Random springs in a harmonic square–octagon lattice: the zero-point energy

Atoms of mass 1 on the infinite square–octagon lattice (the 4.8.8 tiling, whose squares are joined by link bonds) have one displacement x each. A site has 2 square bonds and 1 link bond. A bond costs ½K(x_i − x_j)², with K = 4 (square) and 1 (link), and each site has a tether 2x². Independently, with probability 2/3, each square bond has its stiffness multiplied by 1/4.
Bound the quantum ground-state energy per atom, e, with ħ = 1.

Bounds and ranges, including those in percent, are rounded outwards (lower ends down, upper ends up). Gaps and other percentages come from the printed bounds.

Let ξ = 1 or 1/4 be the factor on a square bond's stiffness, so that ξ_k = ⟨ξᵏ⟩ = 1/2, 3/8, 11/32, 43/128. With D the force-constant matrix in mass-weighted coordinates, e = ½ tr √D per atom. This is 1.751867 to 1.751868 if every ξ = 1, and 1.312357 to 1.312358 if every ξ = 1/4. It is jointly concave in the ξ's and, as a trace norm, jointly convex in their square roots. By Jensen's inequality, the uniform crystal with ξ = 1/2 gives e ≤ 1.4776, and that with ξ = 4/9 = ⟨√ξ⟩² gives e ≥ 1.4429. Raising one ξ lowers D^(−1/2), and with it the slope of e in any other, so e is also concave in the probability. Two pure domains thus give e ≥ 1/3 × 1.751867 + 2/3 × 1.312357 ≥ 1.4588.

At most μ₀ = 1 mode per atom can have ω > 0. The moments μ_k = tr Dᵏ per atom are sums over closed walks on the springs. Staying on one has the weight K(1/m_i + 1/m_j), and stepping to another at the same atom ±K/m (a tether is a spring with one end fixed). Using one square bond j times brings a factor ξ_j:
μ₁ = 5 + 8ξ₁ = 9
μ₂ = 26 + 80ξ₁ + 64ξ₂ + 32ξ₁² = 98
μ₃ = 140 + 624ξ₁ + 960ξ₂ + 480ξ₁² + 512ξ₃ + 768ξ₁ξ₂ = 1252
μ₄ = 776 + 4480ξ₁ + 9856ξ₂ + 5056ξ₁² + 10240ξ₃ + 15360ξ₁ξ₂ + 4096ξ₄ + 8192ξ₁ξ₃ + 4608ξ₂² + 1024ξ₁²ξ₂ + 512ξ₁⁴ = 17936

Now 2e sums ω over the modes, and μ_k sums ω²ᵏ. By Hölder's inequality, e ≤ ½√(μ₀μ₁) ≤ 1.5000 and e ≥ ½√(μ₁³/μ₂) ≥ 1.3637. Polynomials that are nonnegative for ω ≥ 0 and have no odd power beyond ω, summed over the modes, do better:
(ω − 3)²(ω − 4)²(ω² + 14ω + 61) = ω⁶ − 62ω⁴ + 2245ω² − 8232ω + 8784 ≥ 0, so 16464e ≤ 8784μ₀ + 2245μ₁ − 62μ₂ + μ₃, or e ≤ 1.4678.
ω(ω − 3)²(ω − 4)²(61ω³ + 854ω² + 4309ω + 8232) = 61ω⁸ − 3194ω⁶ + 64621ω⁴ − 762480ω² + 1185408ω ≥ 0, so 2370816e ≥ 762480μ₁ − 64621μ₂ + 3194μ₃ − 61μ₄, or e ≥ 1.4485.

Such polynomials with n double roots need the moments up to μ_2n, and the best roots are Gauss nodes. The moments are exact, from an expansion in the fluctuations of ξ with the listed number of terms.
n | μ_2n/μ_(2n−1) | terms | e ≥ | e ≤ | gap/upper bound | seconds from n − 1 to n
2 | 14.3 | 36 | 1.4534 | 1.4656 | 0.83% | 0.003
3 | 16.3 | 134 | 1.46212 | 1.46394 | 0.12% | 0.004
4 | 17.3 | 473 | 1.463567 | 1.463777 | 0.014% | 0.006
5 | 17.9 | 1627 | 1.463734 | 1.463765 | 0.0021% | 0.01
6 | 18.4 | 5465 | 1.463759 | 1.463764 | 0.00034% | 0.03
In all, 1.463759 ≤ e ≤ 1.463764.

The random mixture lies 0.335% to 0.337% above two pure domains. At other probabilities, with n = 10:
probability | μ₁ | μ₂ | e ≥ | e ≤ | excess over domains
0.1 | 12.4 | 185.38 | 1.710026 | 1.710027 | 0.123% to 0.124%
0.25 | 11.5 | 161.125 | 1.646312 | 1.646313 | 0.263% to 0.264%
0.5 | 10 | 122.5 | 1.537722 | 1.537723 | 0.366% to 0.367%
0.75 | 8.5 | 86.125 | 1.426336 | 1.426337 | 0.288% to 0.289%
0.9 | 7.6 | 65.38 | 1.358248 | 1.358249 | 0.142% to 0.144%